Certified correlations of the spin-½ Heisenberg J₁–J₂ chain

Each site n ∈ ℤ has a spin Sₙ of length ½ (ħ = 1), and

H = Σₙ [Sₙ·Sₙ₊₁ − 0.75 Sₙ·Sₙ₊₂].

Bound the mean of O = Sₙ·Sₙ₊₅, averaged over n, in every ground state, and then other correlations.

Bounds, including those on probabilities, are rounded outwards (lower ones down, upper ones up). Widths and probabilities come from the printed bounds.

The spectrum of O runs from −0.75 to 0.25. A matrix-product state of bond dimension χ = 48 has energy at most U = −0.5933 per site. A ground state of H is a trial state for H + tΣₙO, so if that operator's energy is at least L(t), then t⟨O⟩ ≥ L(t) − U.

For t = 0.25, that operator is the sum of the translates of

K = 0.213 S₁·S₂ + 0.259 S₂·S₃ + 0.028 S₃·S₄ + 0.028 S₄·S₅ + 0.259 S₅·S₆ + 0.213 S₆·S₇ + 0.218 S₁·S₃ − 0.177 S₂·S₄ − 0.832 S₃·S₅ − 0.177 S₄·S₆ + 0.218 S₅·S₇ + 0.125 S₁·S₆ + 0.125 S₂·S₇.

The sectors of K begin at −0.685 for total spin ½, −0.588 for 3/2, −0.303 for 5/2 and 0.125 for 7/2. So ⟨O⟩ ≥ (−0.685 + 0.5933)/0.25 ≥ −0.367.

For t = −0.25, take

K = 0.05 S₁·S₂ + 0.15 S₂·S₃ + 0.3 S₃·S₄ + 0.3 S₄·S₅ + 0.15 S₅·S₆ + 0.05 S₆·S₇ − 0.15 S₁·S₃ − 0.25 S₂·S₄ + 0.05 S₃·S₅ − 0.25 S₄·S₆ − 0.15 S₅·S₇ − 0.125 S₁·S₆ − 0.125 S₂·S₇.

The sectors of K begin at −0.578 for total spin ½, −0.545 for 3/2, −0.384 for 5/2 and 0 for 7/2. So ⟨O⟩ ≤ (−0.578 + 0.5933)/(−0.25) ≤ −0.061.

Averaged over translations, any state's density matrix on S₁…S₉ has equal marginals on its first and last eight spins. Minimizing the energy over all such matrices, at round values of t picked with hindsight from the optimization below, gives:

t | L(t) | ⟨O⟩
−0.5 | −0.579 | ≤ −0.028
−0.2 | −0.5742 | ≤ −0.095
−0.1 | −0.5894 | ≤ −0.039
0.1 | −0.6292 | ≥ −0.359
0.2 | −0.6543 | ≥ −0.305
0.5 | −0.751 | ≥ −0.316

With t optimized for each side, and shown rounded, the interval closes as follows. Each row rests on separate certificates, which are not printed. Widths are fractions of the operator's spectral range.

cluster | L(0) | best t (lower, upper) | ⟨O⟩ | width | time
S₁…S₆ | −0.635 | 1.6, −0.173 | −0.490 to −0.077 | 41% | 0.08 s
S₁…S₇ | −0.617 | 0.4867, −0.19 | −0.337 to −0.087 | 25% | 0.09 s
S₁…S₈ | −0.617 | 0.51, −0.218 | −0.337 to −0.094 | 24% | 0.1 s
S₁…S₉ | −0.608 | 0.28, −0.243 | −0.299 to −0.101 | 20% | 0.5 s

Without any U, S₁…S₉ allows −0.75 to 0.25; with U = −0.437 (χ = 1), −0.541 to 0.232; with U = −0.564 (χ = 2), −0.374 to 0.003; with U = −0.5896 (χ = 4), −0.311 to −0.086.

The same method bounds other means. The last two columns, from the density matrix that gives L(0) and from the trial state, are uncertified.

operator | spectral range | proved on S₁…S₉ | width | at L(0) | trial state
Sₙ·Sₙ₊₁ | 1 | −0.452 to −0.412 | 4.0% | −0.442 | −0.434
Sₙ·Sₙ₊₂ | 1 | 0.189 to 0.241 | 5.2% | 0.220 | 0.213
Sₙ·Sₙ₊₃ | 1 | −0.301 to −0.169 | 13% | −0.235 | −0.211
Sₙ·Sₙ₊₄ | 1 | 0.113 to 0.229 | 12% | 0.182 | 0.153
Sₙ·Sₙ₊₅ | 1 | −0.299 to −0.101 | 20% | −0.199 | −0.142
Sₙ·Sₙ₊₆ | 1 | 0.072 to 0.229 | 16% | 0.182 | 0.116
Sₙ·Sₙ₊₇ | 1 | −0.301 to −0.054 | 25% | −0.235 | −0.108

These averages over n have consequences. The spins Sₙ and Sₙ₊₁ are entangled for at least some n, as −0.412 < −0.25, the limit for separable states, and form a singlet with mean probability 66.2 to 70.2%.